Anticommuting sets for a compass model in a field on an infinite stub chain

Each site has a spin ½ with Pauli matrices X, Y, Z, and a string is a product of these. H is the sum of h over all shifts of the site numbers by multiples of 3. Enclose the ground-state energy per cell, e₀, for
  (a) h = −Y₁Y₂ − X₁X₃ − 3Z₃Z₄ − Z₁ − Z₂ − 2Z₃
  (b) h = −Y₁Y₂ + 3X₁X₃ − Z₃Z₄ − X₁ − 2X₂ − X₃ − Z₁ − Z₂ − 2Z₃
  (c) h = 4Z₁Z₂ + 4X₁X₃ + 4Y₃Y₄ − X₁ − X₂ − X₃

Bounds are rounded outwards (lower ones down, upper ones up). Percentages come from the rounded numbers as printed.

(a) Giving each term its own lowest eigenvalue, e₀ ≥ −9. After averaging the state over shifts, a string and its shifts have the same mean. These terms anticommute:
  Y₁Y₂ with X₁X₃, Z₁, Z₂
  X₁X₃ with Z₃Z₄, Z₁, Z₃
  Z₃Z₄ with Y₄Y₅, X₄X₆
A sum Σ aP of mutually anticommuting strings squares to Σ a², so it is at least −√(Σ a²). Splitting the terms into such groups,
  −3Z₃Z₄ − Y₄Y₅ − X₄X₆ ≥ −√(9 + 1 + 1) = −√11
  −Z₁ − Z₂ − 2Z₃ ≥ −4 (term by term)
and e₀ ≥ −4 − √11 ≥ −7.3167.

Putting a = ⟨P⟩ gives Σ⟨P⟩² ≤ 1 on any such set. These inequalities can be added with weights, even where the sets overlap. The weighted sets
  1 × {Y₁Y₂, Z₂}
  1 × {Y₁Y₂, X₁X₃, Z₁}
  2 × {X₁X₃, Z₃}
  3 × {Z₃Z₄, Y₄Y₅, X₄X₆}
add up to 5⟨Y₁Y₂⟩² + 6⟨X₁X₃⟩² + 3⟨Z₃Z₄⟩² + ⟨Z₁⟩² + ⟨Z₂⟩² + 2⟨Z₃⟩² ≤ 7. By Cauchy–Schwarz, with each squared coupling divided by its coefficient in that sum,
  ⟨h⟩² ≤ 7·(1/5 + 1/6 + 9/3 + 1 + 1 + 4/2) = 1547/30,
so e₀ ≥ −7.1810.

For an upper bound, start from the uniform mixture with Z₂ = Z₃ = Z₃Z₄ = 1, repeated every three sites. With c = cos θ and s = sin θ, U = exp(iθG/2) has U†PU = cP + i·sPG if P anticommutes with G. Apply U, with all its repeats, for
  G = Y₁X₂, c₁ = 40/41, s₁ = 9/41
Only products of the fixed strings have nonzero means in the starting state, so ⟨Y₁Y₂⟩ = s₁ = 9/41, ⟨X₁X₃⟩ = 0, ⟨Z₃Z₄⟩ = ⟨Z₁⟩ = ⟨Z₂⟩ = c₁ = 40/41, ⟨Z₃⟩ = 1. This gives ⟨h⟩ = −9/41 − 3·(40/41) − 40/41 − 40/41 − 2 = −291/41 ≤ −7.0975.

Hence −7.1810 ≤ e₀ ≤ −7.0975, a gap of 1.2% of the trial energy's depth below the spectrum's mean (at 0). A ring of 12 sites gives −7.154 (uncertified).

(b) Term by term, e₀ ≥ −13. These terms anticommute:
  Y₁Y₂ with X₁X₃, X₁, X₂, Z₁, Z₂
  X₁X₃ with Z₃Z₄, Z₁, Z₃
  Z₃Z₄ with X₃, Y₄Y₅, X₄X₆, X₄
  X₁ with Z₁
  X₂ with Z₂
  X₃ with Z₃
Grouping the terms,
  −X₁ − Z₁ ≥ −√(1 + 1) = −√2
  −2X₂ − Z₂ − Y₁Y₂ ≥ −√(4 + 1 + 1) = −√6
  −X₃ − Z₃Z₄ ≥ −√(1 + 1) = −√2
  3X₁X₃ − 2Z₃ ≥ −√(9 + 4) = −√13
and e₀ ≥ −2√2 − √6 − √13 ≥ −8.8835.

The weighted sets
  3 × {Y₁Y₂, X₁, Z₁}
  5 × {Y₁Y₂, X₂, Z₂}
  1 × {Y₁Y₂, X₁X₃, Z₁}
  3 × {X₃, Z₃}
  4 × {X₁X₃, Z₃}
  4 × {Z₃Z₄, Y₄Y₅, X₄X₆}
add up to 13⟨Y₁Y₂⟩² + 9⟨X₁X₃⟩² + 4⟨Z₃Z₄⟩² + 3⟨X₁⟩² + 5⟨X₂⟩² + 3⟨X₃⟩² + 4⟨Z₁⟩² + 5⟨Z₂⟩² + 7⟨Z₃⟩² ≤ 20. By Cauchy–Schwarz,
  ⟨h⟩² ≤ 20·(1/13 + 9/9 + 1/4 + 1/3 + 4/5 + 1/3 + 1/4 + 1/5 + 4/7) = 20830/273,
so e₀ ≥ −8.7351.

For an upper bound, take the state (unnormalized, with Z = 1 on ↑), repeated every three sites:
  7|↑↑↑⟩ + 4|↑↓↑⟩ + |↓↑↑⟩ − 2|↓↑↓⟩ − |↓↓↓⟩ on sites 1, 2 and 3, with ⟨X₁⟩ = 14/71, ⟨Z₁⟩ = 59/71, ⟨X₂⟩ = 60/71, ⟨Z₂⟩ = 37/71, ⟨X₃⟩ = −4/71, ⟨Z₃⟩ = 61/71, ⟨X₁X₃⟩ = −36/71, ⟨Y₁Y₂⟩ = 8/71
A term's mean is the product of its parts' means in the blocks. This gives ⟨h⟩ = −8/71 + 3·(−36/71) − (61/71)·(59/71) − 14/71 − 2·(60/71) + 4/71 − 59/71 − 37/71 − 2·(61/71) ≤ −7.2491.

Hence −8.7351 ≤ e₀ ≤ −7.2491, a gap of 20% of the trial energy's depth below the spectrum's mean (at 0). A ring of 12 sites gives −7.310.

(c) Term by term, e₀ ≥ −15. These terms anticommute:
  Z₁Z₂ with X₁X₃, X₁, X₂
  X₁X₃ with Y₃Y₄
  Y₃Y₄ with X₃, Z₄Z₅, X₄X₆, X₄
Grouping the terms,
  4Y₃Y₄ + 4Z₄Z₅ + 4X₄X₆ ≥ −√(16 + 16 + 16) = −4√3
  −X₁ − X₂ − X₃ ≥ −3 (term by term)
and e₀ ≥ −3 − 4√3 ≥ −9.9283.

The weighted sets
  1 × {Z₁Z₂, X₂}
  1 × {Y₃Y₄, X₃}
  1 × {Y₃Y₄, Z₄Z₅, X₄}
  5 × {Y₃Y₄, Z₄Z₅, X₄X₆}
add up to 7⟨Z₁Z₂⟩² + 5⟨X₁X₃⟩² + 7⟨Y₃Y₄⟩² + ⟨X₁⟩² + ⟨X₂⟩² + ⟨X₃⟩² ≤ 8. By Cauchy–Schwarz,
  ⟨h⟩² ≤ 8·(16/7 + 16/5 + 16/7 + 1 + 1 + 1) = 3016/35,
so e₀ ≥ −9.2829.

For an upper bound, take the state, repeated every three sites:
  |↑↑↑⟩ + 4|↑↑↓⟩ − 5|↑↓↑⟩ − 3|↑↓↓⟩ + 3|↓↑↑⟩ + 5|↓↑↓⟩ − 4|↓↓↑⟩ − |↓↓↓⟩ on sites 3, 4 and 5, with ⟨X₃⟩ = 46/51, ⟨X₄⟩ = −2/3, ⟨X₅⟩ = 38/51, ⟨Y₃Y₄⟩ = −22/51, ⟨Z₄Z₅⟩ = −31/51
This gives ⟨h⟩ = 4·(−31/51) + 4·(−2/3)·(46/51) + 4·(−22/51) + 2/3 − 38/51 − 46/51 = −1154/153 ≤ −7.5424.

Hence −9.2829 ≤ e₀ ≤ −7.5424, a gap of 23% of the trial energy's depth below the spectrum's mean (at 0). A ring of 12 sites gives −7.708.